Sturmian bounds for LiH₄⁶⁺ as a crossed bow tie

Nucleus 1 (charge 3) is at (0,0,0); nuclei 2,3 (charge 1) are at height z = 1.6, 1 from the z axis, at azimuths 0° and 180°; nuclei 4,5 (charge 1) are at height z = −1.6, 1 from the z axis, at azimuths 90° and 270°. They are held fixed. An electron in ℝ³, at distances r₁, …, r₅ from them, has H = −½Δ − 3/r₁ − 1/r₂ − 1/r₃ − 1/r₄ − 1/r₅ in atomic units. We enclose its ground energy E.

Bounds are rounded outwards (lower ones down, upper ones up), and the ratios Mv/v up for E's lower bound and down for its upper one. Gaps and percentages of −E come from the printed bounds.

The point group D₂d makes the sites within {2–5} equivalent. The table gives the distances Rᵢⱼ, the potential of the other charges Zⱼ, and ⟨H⟩ (rounded up) in each nucleus's own 1s orbital. Distances, overlaps and matrices are shown rounded, but used unrounded.
site | to 1 | to 2 | to 3 | to 4 | to 5 | Σ Zⱼ/Rᵢⱼ | 1s energy
1 | 0 | 1.89 | 1.89 | 1.89 | 1.89 | 2.12 | −6.61
2 | 1.89 | 0 | 2 | 3.50 | 3.50 | 2.66 | −3.02
Site 1 gives E ≤ −6.61, and merging all 7 units of charge gives E ≥ −24.5.

In the inner product of −½Δ + k²/2, k/rᵢ = Σₙ Pᵢₙ/n, where Pᵢₙ projects on the n² Sturmians of shell n about site i (hydrogen orbitals, all with exponent k). So H ≥ −k²/2 exactly when K = Σ ZᵢPᵢₙ/n is at most k (Birman–Schwinger). Past shell N, replacing 1/n by 1/(N+1) raises K and gives a lower bound on E, while replacing it by 0 gives an upper bound. As Σₙ Pᵢₙ = 1, either leaves a finite matrix.

For N = 1, K ≤ 3.5 + ½Σ ZᵢPᵢ₁, and that sum's nonzero eigenvalues are those of Mᵢⱼ = S(Rᵢⱼ)Zⱼ, with the overlap S(R) = (1+kR)e^(−kR). For a positive v, the top one lies between the least and greatest (Mv)ᵢ/vᵢ (Collatz–Wielandt). At k = 5.1, S(1.89) = 0.00070 and the rest are under 0.0005. With v = 1 the greatest ratio is 3.003. So K ≤ 3.5 + 3.003/2 ≤ 5.1, and E ≥ −13.005.
For the upper bound, K ≥ Σ ZᵢPᵢ₁. At k = 2.95, S(1.89) = 0.025, S(2) = 0.019 and the rest are under 0.0005. With v = 1 on {1} alone the least ratio is 3.000. So K reaches 3.000 ≥ 2.95, and E ≤ −4.35125.

More shells, with k tuned, give these bounds in interval arithmetic. Only functions invariant under D₂d are needed, as the ground state is positive.
N | functions | tail 7/(N+1) | lower | upper | gap/(−E) | time
1 | 2 | 7/2 | −12.6 | −4.5 | 123% | 20 ms
2 | 6 | 7/3 | −9.40 | −4.60 | 73% | 10 ms
3 | 14 | 7/4 | −8.03 | −4.98 | 46% | 10 ms
4 | 27 | 7/5 | −7.35 | −5.55 | 27% | 20 ms
6 | 74 | 1 | −6.89 | −6.24 | 9.8% | 30 ms
8 | 156 | 7/9 | −6.75 | −6.43 | 4.8% | 60 ms
12 | 467 | 7/13 | −6.67 | −6.55 | 1.8% | 0.3 s
16 | 1040 | 7/17 | −6.645 | −6.586 | 0.89% | 1.5 s
20 | 1955 | 1/3 | −6.635 | −6.601 | 0.52% | 8.8 s
From N = 12 to 20 the gap falls like N^−2.5. At N = 20 the printed upper bound still doesn't beat site 1's single orbital, −6.61. An uncertified Ritz calculation in 224 Gaussians gives −6.621.

A cut only misprices the weight beyond it. Here, uncertified, are the N = 20 trial state's weights ⟨Pᵢₙ⟩ in percent, the Gaussians' ⟨1/rᵢ⟩ = −∂E/∂Zᵢ, and the same derivative of the N = 2 lower bound.
site | n=1 | 2 | 3 | 4 | 5 | 6 | 7 | n>7 | ⟨1/rᵢ⟩ | at N=2
1 | 96.0 | 3.9 | 0.1 | <0.1 | <0.1 | <0.1 | <0.1 | <0.1 | 3.00 | 4.33
2 | <0.1 | 0.7 | 5.3 | 17.8 | 24.6 | 14.1 | 8.4 | 29.1 | 0.531 | 1.44
So ⟨−½Δ⟩ ≈ −6.621 + 3×3.00 + 4×0.531 ≈ 4.5. Cutting only some sites from 12 shells to 2 drops the lower bound from −6.669 to −9.391 for {2–5} (41% of −E) and −6.669 for {1} (the same to these digits).

Changing the charge of {2–5}, at N = 12:
charge | E
0.25 | [−5.045, −5.008]
0.5 | [−5.587, −5.520]
0.75 | [−6.128, −6.034]
1 | [−6.67, −6.55]
1.25 | [−7.21, −7.07]
1.5 | [−7.75, −7.59]
E is concave in it, with slope −4⟨1/r₂⟩. So the chords from 1 to 0.25 and 1.5 prove 0.50 ≤ ⟨1/r₂⟩ ≤ 0.600.